Density-matrix bounds for H₂SiSiH⁻ as the Si1–H1 bond stretches, (4e, 4o)

The model geometry is planar Cs, with these bond lengths in Å: Si1–Si2 2.19; Si1–H1 1.55; Si2–H2 1.52; Si2–H3 1.51. Angles: H2–Si2–Si1 131°, H3–Si2–Si1 125°, H1–Si1–Si2 89°. Dihedral: H2–Si2–Si1–H1 0°. From there Si1–H1 is set to r = 1.3, 1.55, 1.9, 2.2, 2.6, 3.1 and 3.9 Å, the pieces moving rigidly. At each point H is the Coulomb Hamiltonian of 4 electrons in the 4 natural orbitals of a ¹A′ CASSCF/cc-pVDZ solution, with 14 inner orbitals (12 a′, 2 a″) kept full. This finite model is defined by its integrals in double precision, and its lower bounds say nothing about the continuum.

Orbitals at 1.55 Å (Cs labels; main atomic weights):
1 (a′): σ(Si1–H1); H1 1s 55%, Si1 3p 40%
2 (a″): π(Si1–Si2); Si2 3p 57%, Si1 3p 42%
3 (a″): π*(Si1–Si2); Si1 3p 56%, Si2 3p 42%
4 (a′): σ*(Si1–H1); Si1 3p 42%, H1 1s 41%

E(r) is H's lowest singlet eigenvalue, in millihartree (mEh) from −579.545 hartree. The correlation energy will mean its depth below the restricted Hartree–Fock solution of H that is reached from Φ, the closed-shell determinant of these orbitals with most weight in that state. How do the lower bounds hold up along this path, and do MP2 or coupled cluster fall below them?

Energy bounds are rounded outwards (lower ones down, upper ones up), and MP2, CCSD and CCSD(T) energies towards E. The bounds' gaps, and the percentages that follow, come from the printed numbers, and are rounded up where marked ≤.

⟨H⟩ is linear in the one- and two-electron density matrices (the moments), so its minimum under conditions that every state obeys is a lower bound, here certified in interval arithmetic. The minimizing moments are called the optimum. With annihilators a, occupations n = a†a and their total N, ⟨B†B⟩ ≥ 0 for any linear combination B of monomials aa (D), a†a† (Q) or a†a (G). For aaa (T1) or a†aa (T2), the three-electron terms cancel in ⟨B†B + BB†⟩ ≥ 0. The moments are spin-invariant, and obey the sum rules ⟨X(N − 4)⟩ = ⟨XS_z⟩ = 0 for X = 1 or a†a.

Full CI gives the trial state Ψ (¹A′), which is numerically exact, so the gaps below are the lower bounds' own slack.
r | natural occupations | weight of Φ | correlation energy | E ≤
1.3 Å | 1.99 1.89 0.11 0.01 | 0.94 | 29.6 | −7.069
1.55 Å | 1.98 1.89 0.11 0.02 | 0.93 | 32.5 | −33.098
1.9 Å | 1.95 1.89 0.11 0.05 | 0.92 | 39.2 | −19.409
2.2 Å | 1.91 1.89 0.11 0.09 | 0.90 | 46.1 | 2.016
2.6 Å | 1.88 1.84 0.16 0.12 | 0.87 | 56.5 | 27.706
3.1 Å | 1.88 1.71 0.29 0.12 | 0.80 | 72.7 | 50.349
3.9 Å | 1.87 1.39 0.61 0.13 | 0.65 | 107 | 67.133

Lower bounds, with each gap as a share of the correlation energy:
r | DQ | DQG | DQG+T1 | DQG+T1+T2
1.3 Å | −15.21 (28%) | −7.714 (2.2%) | −7.073 (0.014%) | −7.070 (≤ 0.0034%)
1.55 Å | −40.47 (23%) | −33.732 (2.0%) | −33.108 (0.031%) | −33.099 (≤ 0.0031%)
1.9 Å | −35.38 (41%) | −20.232 (2.1%) | −19.446 (0.094%) | −19.414 (0.013%)
2.2 Å | −20.5 (49%) | 1.074 (2.0%) | 1.932 (0.18%) | 2.005 (0.024%)
2.6 Å | −1.1 (51%) | 26.555 (2.0%) | 27.560 (0.26%) | 27.687 (0.034%)
3.1 Å | 16.1 (47%) | 48.844 (2.1%) | 50.151 (0.27%) | 50.327 (0.030%)
3.9 Å | 25.0 (39%) | 65.575 (1.5%) | 66.984 (0.14%) | 67.125 (0.0075%)
mean seconds | 0.02 | 0.04 | 0.05 | 0.09

Next is the DQG optimum, uncertified. An eigenvalue is the least value of a condition's mean square over B with coefficients of norm 1 (– if above −10⁻⁵).
r | DQG gap | largest difference from Ψ's occupations | T1 eigenvalue | T2 eigenvalue | gap closed by T1
1.3 Å | 0.645 | 0.0007 | −0.0036 | −0.0062 | 99.4%
1.55 Å | 0.634 | 0.0007 | −0.0031 | −0.0054 | 98%
1.9 Å | 0.823 | 0.0012 | −0.0051 | −0.0089 | 96%
2.2 Å | 0.942 | 0.0017 | −0.0069 | −0.012 | 91%
2.6 Å | 1.151 | 0.0036 | −0.0098 | −0.017 | 87%
3.1 Å | 1.505 | 0.0062 | −0.014 | −0.024 | 87%
3.9 Å | 1.558 | 0.0076 | −0.020 | −0.034 | 90%

At 1.55 Å, Ψ has the leading weights |2200⟩ 0.933, |2020⟩ 0.055, |0202⟩ 0.011 (digits are occupations of that point's natural orbitals, in order). The DQG optimum violates T2, for example on orbitals 1 [σ(Si1–H1)], 2 [π(Si1–Si2)], 3 [π*(Si1–Si2)] and 4 [σ*(Si1–H1)]. Take B₁ = a†₂↓a₃↑a₁↑ and B₂ = a†₁↓a₄↑a₁↑ (braces are anticommutators).
rounded mean of | Ψ | DQG
{B₁†, B₁} = n₁↑(1−n₂↓)n₃↑ + (1−n₁↑)n₂↓(1−n₃↑) = n₂↓ − n₁↑n₂↓ + n₁↑n₃↑ − n₂↓n₃↑ | 0.0656 | 0.0634
{B₂†, B₂} = n₁↑(1−n₁↓)n₄↑ + (1−n₁↑)n₁↓(1−n₄↑) | 0.0003 | 0.0000
{B₁†, B₂} = −[n₁↑ + (1−n₁↑)]a†₁↓a†₃↑a₄↑a₂↓ = −a†₁↓a†₃↑a₄↑a₂↓ | 0.0043 | 0.0077
In the last column B₂ has a mean square of about zero, which by Cauchy–Schwarz leaves no room for such a cross term. For B = B₁ − 6B₂, ⟨B†B + BB†⟩ = 0.0634 + 36×0.0000 − 12×0.0077 = −0.0290, against 0.0248 in Ψ. Alone, this 2×2 block gives E ≥ −33.430, closing 48% of the gap.

That optimum also violates T1, for example on orbitals 1 [σ(Si1–H1)], 2 [π(Si1–Si2)] and 4 [σ*(Si1–H1)]. Take B₁ = a₄↑a₂↓a₂↑ and B₂ = a₄↑a₁↓a₁↑.
rounded mean of | Ψ | DQG
{B₁†, B₁} = n₂↑n₂↓n₄↑ + (1−n₂↑)(1−n₂↓)(1−n₄↑) = 1 − n₂↑ − n₂↓ − n₄↑ + n₂↑n₂↓ + n₂↑n₄↑ + n₂↓n₄↑ | 0.0656 | 0.0634
{B₂†, B₂} = n₁↑n₁↓n₄↑ + (1−n₁↑)(1−n₁↓)(1−n₄↑) | 0.0000 | 0.0000
{B₁†, B₂} = [n₄↑ + (1−n₄↑)]a†₂↑a†₂↓a₁↓a₁↑ = a†₂↑a†₂↓a₁↓a₁↑ | 0.0016 | 0.0077
For B = B₁ − 6B₂, the last column gives ⟨B†B + BB†⟩ = 0.0634 + 36×0.0000 − 12×0.0077 = −0.0290, against 0.0464 in Ψ. Alone, this 2×2 block gives E ≥ −33.471, closing 41% of the gap.

At 3.9 Å, where the DQG gap is largest in mEh, Ψ has the leading weights |2200⟩ 0.651, |2020⟩ 0.280, |0202⟩ 0.039. The DQG optimum violates T1, for example on orbitals 1 [π(Si1–Si2)], 2 [σ(Si1–H1)], 3 [σ*(Si1–H1)] and 4 [π*(Si1–Si2)]. Take B₁ = a₃↓a₃↑a₁↑ and B₂ = a₄↓a₃↑a₂↑.
rounded mean of | Ψ | DQG
{B₁†, B₁} = n₁↑n₃↑n₃↓ + (1−n₁↑)(1−n₃↑)(1−n₃↓) = 1 − n₁↑ − n₃↑ − n₃↓ + n₁↑n₃↑ + n₁↑n₃↓ + n₃↑n₃↓ | 0.320 | 0.312
{B₂†, B₂} = n₂↑n₃↑n₄↓ + (1−n₂↑)(1−n₃↑)(1−n₄↓) | 0.008 | 0.001
{B₁†, B₂} = [n₃↑ + (1−n₃↑)]a†₁↑a†₃↓a₄↓a₂↑ = a†₁↑a†₃↓a₄↓a₂↑ | 0.046 | 0.058
In the last column the cross term's size exceeds the Cauchy–Schwarz limit √(0.312×0.001) = 0.018. For B = B₁ − 4B₂, ⟨B†B + BB†⟩ = 0.312 + 16×0.001 − 8×0.058 = −0.136, against 0.080 in Ψ. Alone, this 2×2 block gives E ≥ 66.123, closing 35% of the gap.

That optimum also violates T2, for example on orbitals 1 [π(Si1–Si2)], 2 [σ(Si1–H1)], 3 [σ*(Si1–H1)] and 4 [π*(Si1–Si2)]. Take B₁ = a†₄↓a₃↑a₁↓ and B₂ = a†₄↓a₄↑a₂↓.
rounded mean of | Ψ | DQG
{B₁†, B₁} = n₁↓n₃↑(1−n₄↓) + (1−n₁↓)(1−n₃↑)n₄↓ = n₄↓ + n₁↓n₃↑ − n₁↓n₄↓ − n₃↑n₄↓ | 0.321 | 0.312
{B₂†, B₂} = n₂↓n₄↑(1−n₄↓) + (1−n₂↓)(1−n₄↑)n₄↓ | 0.009 | 0.001
{B₁†, B₂} = [(1−n₄↓) + n₄↓]a†₁↓a†₃↑a₄↑a₂↓ = a†₁↓a†₃↑a₄↑a₂↓ | 0.046 | 0.058
In the last column the cross term's size exceeds the Cauchy–Schwarz limit √(0.312×0.001) = 0.018. For B = B₁ − 4B₂, ⟨B†B + BB†⟩ = 0.312 + 16×0.001 − 8×0.058 = −0.136, against 0.097 in Ψ. Alone, this 2×2 block gives E ≥ 65.817, closing 16% of the gap.

MP2, CCSD (iterated from the CISD amplitudes) and CCSD(T) are floating-point values for the same H, on the restricted Hartree–Fock solution that Φ relaxes to. A value below a lower bound is marked with the first rung that shows it. A ? means that the printed bounds do not decide. Unmarked values lie above E.
r | HOMO–LUMO gap (hartree) | MP2 | CCSD | CCSD(T)
1.3 Å | 0.34 | 6.3 | −7.068 | −7.069 ?
1.55 Å | 0.34 | −18.2 | −33.102 < DQG+T1+T2 | −33.102 < DQG+T1+T2
1.9 Å | 0.34 | −1.0 | −19.417 < DQG+T1+T2 | −19.420 < DQG+T1+T2
2.2 Å | 0.34 | 24.1 | 2.007 ? | 1.994 < DQG+T1+T2
2.6 Å | 0.34 | 55.3 | 27.722 | 27.658 < DQG+T1+T2
3.1 Å | 0.32 | 86.4 | 50.460 | 50.171 < DQG+T1+T2
3.9 Å | 0.21 | 119.5 | 67.201 | 65.49 < DQG
CCSD is below this H's exact energy at 1.55 Å and 1.9 Å, at 1.55 Å by at least −33.099 − (−33.102) = 0.003 mEh (0.0092% of the correlation energy). CCSD(T) is below this H's exact energy at 1.55 Å, 1.9 Å, 2.2 Å, 2.6 Å, 3.1 Å and 3.9 Å, at 3.9 Å by at least 67.125 − 65.49 = 1.635 mEh (1.5% of the correlation energy).

One point's lower bound and another's upper bound enclose E(3.9 Å) − E(1.55 Å), which the trial energies put at 100.231.
conditions | at least | at most | width over that
DQG | 65.575 − (−33.098) = 98.673 | 67.133 − (−33.732) = 100.865 | 2.2%
DQG+T1 | 66.984 − (−33.098) = 100.082 | 67.133 − (−33.108) = 100.241 | 0.16%
DQG+T1+T2 | 67.125 − (−33.098) = 100.223 | 67.133 − (−33.099) = 100.232 | 0.0090%
DQG proves that 1.55 Å is the lowest of these points in this orbital space, whereas DQ cannot rule out 1.9 Å.